Two electrons in a triple well, in one dimension

Two electrons (ħ = m = 1) move in the continuum on the whole line, in the potential v(x) = −3.5 exp(−(x + 2)²/0.5625) − 3 exp(−x²/0.5625) − 3.5 exp(−(x − 2)²/0.5625). They have the softened Coulomb repulsion w(r) = 1/√(r² + 1). E is the lowest singlet, and E′ the lowest triplet.

Bounds, including those on v, orbital energies and Onsager's cost, are rounded outwards (lower ones down, upper ones up). Gaps and the percentage recovered come from the printed numbers.

Cutting the line at ±6 with Neumann conditions can only lower E, and v ≥ −0.001 outside. With one or two electrons out there, their repulsion dropped and the rest bounded as below, the energy is at least −2.230 − 0.001 = −2.231 or −2 × 0.001 = −0.002. So a lower bound for |x| < 6 holds on the whole line, up to −2.231.

Inside the cuts, orbitals 1 to 3 have energies of at least −2.230, −2.122, −1.620. Dropping w gives E ≥ −2 × 2.230 = −4.460.

Onsager: w is positive definite, so the two electrons with countercharges 0.7, 0.5 and 0.7 at −2, 0 and 2 have energy ≥ 0, self-terms included. In place of their repulsion, v gains 0.7w(|x + 2|) + 0.5w(|x|) + 0.7w(|x − 2|), at a cost of ½(2 + 0.7² + 0.5² + 0.7²)w(0) + 0.7w(2) + 0.49w(4) ≤ 2.047. The new levels inside the cuts give E ≥ −2 × 1.166 − 2.047 = −4.379, recovering 21% of w's effect (about 0.385).

A preliminary trial state gives E ≤ −4.07. Bazley's inequality w ≥ P[P(w + c)⁻¹P]⁻¹P − c holds for any projection P and shift c > 0. If P keeps the orbital products with energy under the cutoff −4.07 + c, all others stay at or above −4.07, and a finite matrix gives the bound. For the orbitals (1,1) alone, ⟨w⟩ ≈ 0.556 would become 1/1.291 − 0.3 ≈ 0.475 at c = 0.3. The cutoff −3.77 keeps (1,1), (1,2), (1,3) and (2,2), where 1/(w + 0.3) ≈ [[1.291, 0, 0.102, −0.366], [0, 0.966, 0, 0], [0.102, 0, 1.160, −0.281], [−0.366, 0, −0.281, 1.344]]. From unrounded entries and orbital energies, H becomes [[−3.9199, 0, −0.0198, 0.2244], [0, −3.6161, 0, 0], [−0.0198, 0, −3.2413, 0.1843], [0.2244, 0, 0.1843, −3.7004]], which gives −4.077. The final trial state's main configurations in the first eight orbitals have these uncertified weights.
orbitals | energy | in that matrix's lowest state | in the final trial state
(1,1) | −2 × 2.230 = −4.460 | 0.6685 | 0.6646
(2,2) | −2 × 2.122 = −4.244 | 0.3112 | 0.3148
(1,3) | −2.230 − 1.620 = −3.850 | 0.0203 | 0.0203
all others | – | under 0.0005 | 0.0003

Rayleigh–Ritz with walls at ±6 gives upper bounds, and gaps are relative to w's effect, 0.385.
c | cutoff | Neumann states | lower | upper | gap | time
0.3 | −3.77 | 4 | −4.0765 | −4.0745 | 0.52% | 20 ms
2 | −2.07 | 11 | −4.07520 | −4.07499 | 0.055% | 30 ms
5 | 0.93 | 43 | −4.075134 | −4.075120 | 0.0036% | 30 ms
Neumann cuts at ±3 give −4.355 inside and −2.931 outside, and walls there give −3.827. Neumann cuts at ±4 give −4.081 inside and −2.235 outside, and walls there give −4.069. Altogether −4.075134 ≤ E ≤ −4.075120.

The same method encloses the other state.
state | bound without w (inside the cuts) | main orbitals and weight | lower | upper | minus E
lowest triplet | −4.352 | (1,2), 98% | −4.060493 | −4.060479 | [0.014627, 0.014655]

Other repulsions give:
w | E | E′ − E
0.1/√(r² + 1) | [−4.40667, −4.40665] | [0.08517, 0.08520]
0.25/√(r² + 1) | [−4.33672, −4.33671] | [0.06009, 0.06011]
0.5/√(r² + 1) | [−4.23846, −4.23844] | [0.03525, 0.03528]
1.5/√(r² + 1) | [−3.92920, −3.92918] | [0.00712, 0.00715]